Glauber dynamics of the Ising model with mixed couplings on the anisotropic triangular lattice

Every site of the anisotropic triangular lattice (each site has 4 slanted bonds and 2 horizontal bonds) has a spin + or −. A configuration's weight has a factor 9/10 per slanted bond with equal spins and 4 per horizontal bond with equal spins. At rate 1 each site is redrawn given the rest. Bound the generator's least nonzero decay rate Δ, for all large periodic systems whose sides are multiples of 6 cells.

All bounds and ranges are rounded outwards (lower limits down, upper ones up).

Dobrushin's bound. A one-site difference between two coupled copies heals at rate 1. It spreads to a neighbour no faster than its influence, the total variation by which it changes that neighbour's law. So Δ ≥ 1 − Σ influence. Throughout, outside neighbours are treated as independent, even if shared or adjacent, which only adds cases. A site's law, as one neighbour (the partner) changes, with one row for each value of its odds:
other neighbours | odds +:− without the partner | P(+) if the partner is +, − | influence (decimals rounded up)
slanted bond (largest only):
slanted +++, horizontal ++ | 1458:125 | 6561/7186, 324/349 | 0.0154
slanted +++, horizontal +− | 729:1000 | 6561/16561, 81/181 | 0.0514
slanted ++−, horizontal ++ | 72:5 | 324/349, 16/17 | 76/5933
slanted ++−, horizontal +− | 9:10 | 81/181, 1/2 | 19/362
slanted +−−, horizontal +− | 10:9 | 1/2, 100/181 | 19/362
slanted +−−, horizontal −− | 5:72 | 1/17, 25/349 | 76/5933
slanted −−−, horizontal +− | 1000:729 | 100/181, 10000/16561 | 0.0514
slanted −−−, horizontal −− | 125:1458 | 25/349, 625/7186 | 0.0154
horizontal bond (largest only):
slanted ++++, horizontal + | 6561:2500 | 6561/7186, 6561/16561 | 0.5169
slanted +++−, horizontal + | 81:25 | 324/349, 81/181 | 0.4809
slanted +++−, horizontal − | 81:400 | 81/181, 81/1681 | 0.3994
slanted ++−−, horizontal + | 4:1 | 16/17, 1/2 | 15/34
slanted ++−−, horizontal − | 1:4 | 1/2, 1/17 | 15/34
slanted +−−−, horizontal + | 400:81 | 1600/1681, 100/181 | 0.3994
slanted +−−−, horizontal − | 25:81 | 100/181, 25/349 | 0.4809
slanted −−−−, horizontal − | 2500:6561 | 10000/16561, 625/7186 | 0.5169
With the largest influences rounded up, 1 − (4·19/362 + 2·0.5169) is about −0.24, so it fails.

Pairs. Minus the generator is a sum H of projectors hₓ = 1 − (conditional average over site x), which commute unless adjacent, so H² ≥ H + Σ{h,h′} over bonds. Also {h,h′} ≥ −c(h + h′), with c the two sites' maximal correlation given the rest. The largest distinct values:
bond | their odds without each other | joint weights | c²
slanted | 9:10, 9:10 | [[81,100], [100,100]] | 1900²/(181·200·181·200) = 361/131044
horizontal | 6561:2500, 6561:2500 | [[43046721,4100625], [4100625,6250000]] | 0.2671
So the largest c on each bond equals the largest influence, and this gains nothing on Dobrushin.

Clusters. A semidefinite program shares the products in H² among the bonds and the connected sets of k sites, so that each set's Σb{h,h′} + Σah is ≥ 0 for every boundary. Then Δ ≥ 1 − Σa, summed over the sets that contain a site.
k | shapes | boundary cases | Δ ≥ (each a constant) | Δ ≥ (each a depends on the neighbours) | unknowns in the latter | seconds
2 | 2 | 133 | fails (≈ −0.24) | fails (≈ −0.076) | 44 | 0.1
3 | 4 | 2394 | fails (≈ −0.15) | fails (≈ −0.041) | 274 | 3

Upper bound. Δ ≤ ⟨H²⟩/⟨H⟩ for any test function. Take Σεₓuₓ, with u = 1, −1 on +, − and ε changing sign across slanted bonds only. With dₓ = hₓuₓ, the ratio is 1 + 2Σ_bonds Re(ε*ε′)⟨dd′⟩/Σ_sites |ε|²⟨d²⟩. Each average lies between its extremes over all boundary conditions of a surrounding patch:
patch | ⟨d²⟩ | ⟨dd′⟩ slanted | ⟨dd′⟩ horizontal | Δ ≤
10 sites (0.05 s) | 0.264 to 0.634 | 0.004 to 0.022 | −0.247 to −0.114 | 0.616
14 sites (0.06 s) | 0.272 to 0.623 | 0.0046 to 0.0196 | −0.247 to −0.115 | 0.602
20 sites (0.9 s) | 0.324 to 0.537 | 0.0053 to 0.0176 | −0.235 to −0.124 | 0.499
Per cell, the last is 1 + (−4·0.0053 − 2·0.124)/(0.537). So Δ ≤ 0.499, and none of these lower bounds is positive.